Stability against breakup of charges (−1, −1, +2, +1) of masses (10, 1.5, 1, 1)

Four point charges move in continuous three-dimensional space, with H = Σ pᵢ²/2mᵢ + Σᵢ<ⱼ qᵢqⱼ/rᵢⱼ and ħ = 1. Particles 1 to 4 have charges −1, −1, +2, +1 and masses 10, 1.5, 1, 1. E is the bottom of the spectrum, at zero total momentum. Labels such as 13 name groups of particles. Is there a bound state, and by how much?

All bounds are rounded outwards (lower ones down, upper ones up). Percentages come from the printed numbers and, except the first trial function's, are rounded down.

By the HVZ theorem the continuum starts at the lowest breakup into two fragments. A trial energy proves binding only against lower bounds on those. A fragment with no attraction counts as 0, and a pair with attraction −g/r and ν = 1/mᵢ + 1/mⱼ has −g²/(2ν). Triples are bounded below by a verified local energy (Barta) or by their pairs. Upper bounds come from Gaussians or from their own breakups. Rounded outwards:
13: g = 2, ν = 1.1, energy [−1.8181819, −1.8181818]
14: g = 1, ν = 1.1, energy [−0.4545455, −0.4545454]
23: g = 2, ν = 5/3, energy −1.2
24: g = 1, ν = 5/3, energy −0.3
123: [−2.3928600, −2.3756148], at least 30% below its pair 13
124: [−0.4553700, −0.4545454], not shown to be below its pair 14
134: [−1.8212200, −1.8181818], not shown to be below its pair 13
234: [−1.2016200, −1.2000000], not shown to be below its pair 23

The breakups are:
fragments | their charges | energy
123 + 4 | 0, +1 | [−2.3928600, −2.3756148]
13 + 24 | +1, 0 | [−2.1181819, −2.1181818]
134 + 2 | +2, −1 | [−1.8212200, −1.8181818]
14 + 23 | 0, +1 | [−1.6545455, −1.6545454]
234 + 1 | +2, −1 | [−1.2016200, −1.2000000]
124 + 3 | −1, +2 | [−0.4553700, −0.4545454]
12 + 34 | −2, +3 | 0
The lowest is 123 + 4.

A first trial function is exp(−Σ aᵢⱼrᵢⱼ²), with a₁₃ = 0.88, a₁₄ = 0.0016, a₂₃ = 0.15, a₂₄ = 6.9×10⁻⁴ and the rest zero. Its kinetic energy is (3/2)Σaν ≈ (3/2)(0.88 × 1.1 + 0.0016 × 1.1 + 0.15 × 5/3 + 6.9×10⁻⁴ × 5/3) ≈ 1.831. Each ⟨1/r⟩ is √(8/(πΩ)), where Ω is the pair's resistance in a network of conductances aᵢⱼ: Ω₁₂ = 7.774, Ω₁₃ = 1.136, Ω₁₄ = 437.4, Ω₂₃ = 6.645, Ω₂₄ = 440.5, Ω₃₄ = 437.8. The potential energy is 0.5723 − 2 × 1.497 − 0.07630 − 2 × 0.6190 − 0.07603 + 2 × 0.07627 ≈ −3.659. The total, about −1.828, is 24% short of −2.3928600.

Sums of such Gaussians, with every aᵢⱼ locally optimized as a random search adds terms, under a growing cap on their widths, give in ball arithmetic the upper bounds U. Margins are relative, and rounded down.
Gaussians | U | margin below −2.3928600 | below −2.3756148 (no proof) | seconds
1 | −1.96337 | −18.0% | −17.4% | 0.06
3 | −2.28164 | −4.65% | −3.96% | 0.2
8 | −2.36329 | −1.24% | −0.519% | 0.6
20 | −2.3748108 | −0.755% | −0.0339% | 1.3
60 | −2.3755673 | −0.723% | −0.00200% | 2.8
200 | −2.3756079 | −0.721% | −2.91×10⁻⁴% | 9.3

The best U stays 6.9×10⁻⁶ above the fragments' upper bound, with ⟨r₂₄⟩ = 180 in the last trial state. So no binding is found, though these bounds don't exclude it. A separate splitting of H into triples gives E ≥ −2.4586, so the binding energy is at most 0.0830.